A Landau-level droplet of 20 bosons at L = 18 with Gaussian repulsion: bounds from pair numbers

20 bosons in the plane are restricted to one Landau level, with orbitals of angular momentum 0, 1, 2, … and total angular momentum L = 18, which leaves 385 states. A pair of relative angular momentum m (even) has the energy V_m = (1/2)^m, as for a Gaussian potential in the lowest level. Bound the least interaction energy E.

After allowing for any numerical error, bounds are rounded outwards (lower ones down, upper ones up).

The energy is Σ V_m n_m, where n_m ≥ 0 is the mean number of pairs with that m, so conditions on the n_m bound it from below. The m of the 190 pairs sum to 20/2 times the part of L that isn't in the centre of mass, so Σ m n_m ≤ 20·18/2 = 180, a mean m ≤ 18/19. The optimum, on the convex hull of V_m, is n₀ = 100 and n₂ = 90, with V₀ = 1 and V₂ = 0.25, so E ≥ 100·1 + 90·0.25 → 122.50.

The guiding-centre structure factor at wave number √x is a mean square. Averaged over directions, that says S(x) = 10 exp(x/2) + Σ n_m L_m(x) ≥ 0, with Laguerre's L_m. That optimum satisfies this at all 19 points tried, so nothing is gained.

From above, the best single configuration, in the orbitals 0² 1¹⁸ (exponents are occupations), has n₀, n₂, …, n₁₄ ≈ 113.50, 76.50, 0, 0, 0, 0, 0, 0 and, from all its unrounded n_m, E ≤ 132.63. Diagonalization gives 100.00, 90.00, 0, 0, 0, 0, 0, 0 and E ≤ 122.51. So the pair bound is already sharp, to within 10⁻⁶ before rounding.

For L = 15 to 20, the best of these methods, rerun at each L, put E in [133.75, 133.76], [130.00, 130.01], [126.25, 126.26], [122.50, 122.51], [118.75, 118.76], [115.00, 115.01]. So it falls strictly on reaching L = 16, 17, 18, 19 and 20, where the lowest state can't be a centre-of-mass excitation.